The quadrupole moment Θ_xx of alane from energy bounds alone

Alane, AlH₃, is trigonal planar, in the yz plane with one bond along z. It has Al–H = 1.59 Å. Ĥ is the Coulomb Hamiltonian of 6 electrons (10 more are frozen) in 9 orbitals: 3a₁′² 2e′⁴ of Hartree–Fock (RHF) in cc-pVDZ, and the span of their 6 most occupied MP2 natural virtuals. Its rounded integrals define a finite-basis problem, not the continuum one. Energies are in mEh, with totals counted from E(RHF) = −243.632 Eh. The Fock levels are 3a₁′ −569 (52% on H), 2e′ −430 (70% on H), 2a₂″ 282 (100% on Al), 4a₁′ 409, 3e′ 457 and 4e′ 594. Percentages are uncertified weights of orbitals on sets of like atoms and, below, of vectors in excitations i → a of the RHF determinant (only the largest are listed).

ψ is the lowest of 782 ¹A₁ states (in C₂v), and A is the quadrupole moment Θ_xx, ½Σq(3x² − r²) over all charges q, about the centre of nuclear charge (in ea₀²). Operators are projected on these states. Enclose ⟨A⟩ in ψ from the concavity of the lowest energy of Ĥ + λA, using a sharp floor under the second level and these trial states, found anew at each λ in fixed orbitals: configuration interaction truncated by excitation rank. Bounds are rounded outwards. Widths are taken from the printed bounds; other table entries, intermediate steps and diagnostics use unrounded values.

As exceptions, the worked example's bounds on ⟨A⟩, its δ, each λ* and ratios quoted in the text come from the printed numbers. The Ritz bound U is rounded up, and Temple's L down.

Shell by shell, RHF gives −13.542 (nuclei and frozen electrons) + 2×2.216 (3a₁′) + 4×3.598 (2e′) ≈ 5.28. A's spectrum lies between A₋ = −13.9 and A₊ = 25.1. With ψ as a trial state, the lowest ¹A₁ level of Ĥ + λ(A − 5.3) obeys E₀(λ) ≤ E₀(0) + λ(⟨A⟩ − 5.3). So ⟨A⟩ is enclosed by a Ritz bound U ≥ E₀(0) and Temple's L = E − σ²/(β − E) ≤ E₀(±λ), where E and σ are a trial state's mean energy and spread. β is the second level (at λ = 0, 68% 2e′ → 4a₁′) rounded down, and is proved by an untimed Cholesky factorization after lifting the lowest state. λ is in mEh per ea₀².

CISDT (263 functions) has U = −45.51. At λ = 10, L = −50.725 − 47.875²/(504 + 50.725) ≈ −54.86, so ⟨A⟩ ≥ 5.3 + (−54.86 + 45.51)/10 ≈ 4.3. At λ = −10, L = −48.802 − 46.794²/(530 + 48.802) ≈ −52.59, so ⟨A⟩ ≤ 5.3 + (−45.51 + 52.59)/10 ≈ 6.1.
λ | E | σ | β | L | ⟨A⟩
−50 | −150.13 | 35.2 | 490 | −152.08 | ≤ 7.5
−20 | −60.78 | 43.7 | 532 | −64.00 | ≤ 6.3
−10 | −48.80 | 46.8 | 530 | −52.59 | ≤ 6.1
−5 | −46.08 | 47.8 | 526 | −50.08 | ≤ 6.3
−2 | −45.49 | 48.1 | 523 | −49.57 | ≤ 7.4
0 | −45.52 | 48.3 | 521 | −49.64 | –
2 | −45.89 | 48.3 | 518 | −50.04 | ≥ 3.0
5 | −47.07 | 48.3 | 513 | −51.24 | ≥ 4.1
10 | −50.72 | 47.9 | 504 | −54.86 | ≥ 4.3
20 | −64.17 | 46.0 | 480 | −68.07 | ≥ 4.1
50 | −151.04 | 40.7 | 277 | −154.92 | ≥ 3.1

Summed over excited states, the uncertified curvature −E₀″(0) is χ = 2×0.777²/621 (68% 2e′ → 3e′) + 2×2.90²/678 (64% 3a₁′ → 4a₁′) + 2×4.75²/798 (92% 2e′ → 4e′) + … ≈ 0.0843. If the uncertainty δ = U − L(0) = 4.13 and χ stayed constant, ±λ would give a width of 2δ/λ + χλ, which is least, 1.7, at λ* = √(8.26/0.0843) ≈ 9.9. Of the actual 1.8, rounding aside, about 51% comes from curvature, 37% from the errors of L and the rest from the error of U.

For each trial space, trying round λ in a range set by λ*, the excitation gap and A's spread, and with the width in units of 0.0860, the distance from RHF's 5.2832 to the uncertified true 5.1972:
trial | dimension | ms each | δ | λ* | best λ tried | lower | upper | width
RHF | 1 | <0.1 | 120 | 53 | 20, −50 | −3 | 12 | 170
CISD | 77 | 0.6 | 5.5 | 11 | ±10 | 4.1 | 6.3 | 26
CISDT | 263 | 4 | 4.1 | 9.9 | ±10 | 4.3 | 6.1 | 21
CISDTQ | 552 | 11 | 0.062 | 1.2 | ±1 | 5.09 | 5.31 | 2.6
CISDTQ5 | 726 | 28 | 0.033 | 0.88 | ±1 | 5.12 | 5.28 | 1.9

From CISDT to CISDTQ5, δ shrinks 120-fold and the width 11-fold. ⟨A⟩ is positive, as CISD is the first to prove. Of the uncertified shift, −0.0860, changes of occupation (chiefly 3a₁′ −0.019, 2e′ −0.054, 4a₁′ +0.029, 3e′ +0.029 and 4e′ +0.011) supply −0.0244. The other −0.0616 is off-diagonal, A_pq times the density matrix, with its largest terms from 3a₁′–4a₁′ (2×2.47×(−0.0189) ≈ −0.093), 2e′–4e′ (4×2.32×0.00765 ≈ 0.071) and 2e′–3e′ (4×1.19×(−0.00771) ≈ −0.037).

Varying Al–H, with new orbitals but λ kept near its best value above, CISDTQ5 gives:
Al–H | RHF value | β − U | δ | λ | lower | upper
1.59 Å | 5.283 | 567 | 0.033 | ±1 | 5.12 | 5.28
1.90 Å | 5.933 | 381 | 0.16 | ±2 | 5.55 | 6.02
2.10 Å | 6.367 | 279 | 0.43 | ±2 | 5.65 | 6.52
2.50 Å | 7.139 | 126 | 3.2 | ±5 | 4.7 | 7.7